Three proposed lower bounds for three attracting masses, 1, 1 and 7

In the 3D continuum (ħ = 1), three particles with masses 1, 1 and 7 have
H = p₁²/2 + p₂²/2 + p₃²/14 − 1/r₁₂ − 3/r₁₃ − 5/r₂₃.
E is the bottom of the spectrum at zero total momentum, with no exchange symmetry imposed.
Test these claims.
(a) Pair 23 has at least −175/16, and particle 1, with reduced mass 8/9, is bound best when the pair is one point, so E ≥ −175/16 − (8/9)·4²/2.
(b) With reduced masses 1/2, 7/8 and 7/8, no pair can lie below its own ground state, so E ≥ −1/4 − 63/16 − 175/16.
(c) The local energy of exp(−r₁₂/4 − 21r₁₃/16 − 35r₂₃/16) is at least its value for a large triangle, where the 1/r terms vanish and no cosine exceeds 1: E ≥ (−1/4 − 63/16 − 175/16 − 21/16 − 35/16 − 105/64)/4.

Final and intermediate bounds are rounded outwards (lower ones down, upper ones up), with their coefficients rounded in the safe direction. Gaps come from the printed bounds.

1. A trial state. Any state's mean energy bounds E from above. Put r₁₂ = x + y, r₁₃ = x + z, r₂₃ = y + z, with volume r₁₂r₁₃r₂₃ dx dy dz. For the weight exp(−αx − βy − γz), let Π = αβγ. In units of 1/Π³, the overlap (the integral of 1) is 2(α + β + γ)(αβ + αγ + βγ) − 4Π, and the integral of 1/r₁₂ is 2α²β² + (α + β + γ)Π. By parts, ψ = e^(−F) has ⟨p²⟩ = ⟨∇²F⟩/2. Take ψ = exp(−r₁₂/2 − 2r₁₃ − 7r₂₃/2).
ψ² has (α, β, γ) = (5, 8, 11), Π = 440 and overlap 2·24·183 − 4·440 = 7024. 1/r₁₂ gives 2·40² + 10560 = 13760, 1/r₁₃ gives 2·55² + 10560 = 16610 and 1/r₂₃ gives 2·88² + 10560 = 26048.
Then p₁² gives (1/2)·13760 + 2·16610 = 40100, p₂² gives (1/2)·13760 + (7/2)·26048 = 98048 and p₃² gives 2·16610 + (7/2)·26048 = 124388. The kinetic energy is (1/2)·40100 + (1/2)·98048 + (1/14)·124388 = 545712/7 and the net attraction is 13760 + 3·16610 + 5·26048 = 193830.
Multiplying the exponents by λ gives ⟨H⟩ ≤ 11.099λ² − 27.595λ. At λ ≈ 1.243, E ≤ −27.595²/(4·11.099) ≤ −17.15.

2. A bound that holds. Each of these momenta is conjugate to its pair's separation, and is squared using p₁ + p₂ + p₃ = 0:
k₁₂ = 2p₁/3 − p₂/3, k₁₂² = 2p₁²/3 + p₂²/3 − 2p₃²/9
k₁₃ = 0.9p₁ − p₃/10, k₁₃² = 0.9p₁² − 0.09p₂² + p₃²/10
k₂₃ = 7p₂/8 − p₃/8, k₂₃² = −7p₁²/64 + 7p₂²/8 + p₃²/8
The kinetic energy is at least 0.199k₁₂² + 0.474k₁₃² + 0.544k₂₃², term by term:
p₁²: (2/3)·0.199 + 0.9·0.474 − (7/64)·0.544 ≤ 1/2
p₂²: (1/3)·0.199 − 0.09·0.474 + (7/8)·0.544 ≤ 1/2
p₃²: −(2/9)·0.199 + 0.1·0.474 + (1/8)·0.544 ≤ 1/14
As ak² − g/r ≥ −g²/(4a), E ≥ −(1/0.199 + 9/0.474 + 25/0.544)/4 ≥ −17.50.

3. The claims.
(a) comes to −18.05 (rounded down), and is sound. In Jacobi coordinates the kinetic energy has no cross term, and at fixed r₂₃ the outer part can be shared as 1 : 3 between two atoms.
(b) comes to −15.13 (rounded down), and is false: the trial state lies at least 2.02 below it. At zero total momentum the pairs' kinetic energies add up to the total only with the weights (mᵢ + mⱼ)/9, which are 2/9, 8/9 and 8/9.
(c) comes to −5.07 (rounded down), and is false: the trial state lies at least 12.08 below it. Those exponents are half the cusp values, so −1/(2r₁₂) − 3/(2r₁₃) − 5/(2r₂₃) is left over and the local energy has no lower bound.

Result: −17.50 ≤ E ≤ −17.15. Relative to the trial state's total binding, 17.15, the gaps are 2.0% (shared kinetic energy) and 5.2% (claim (a)).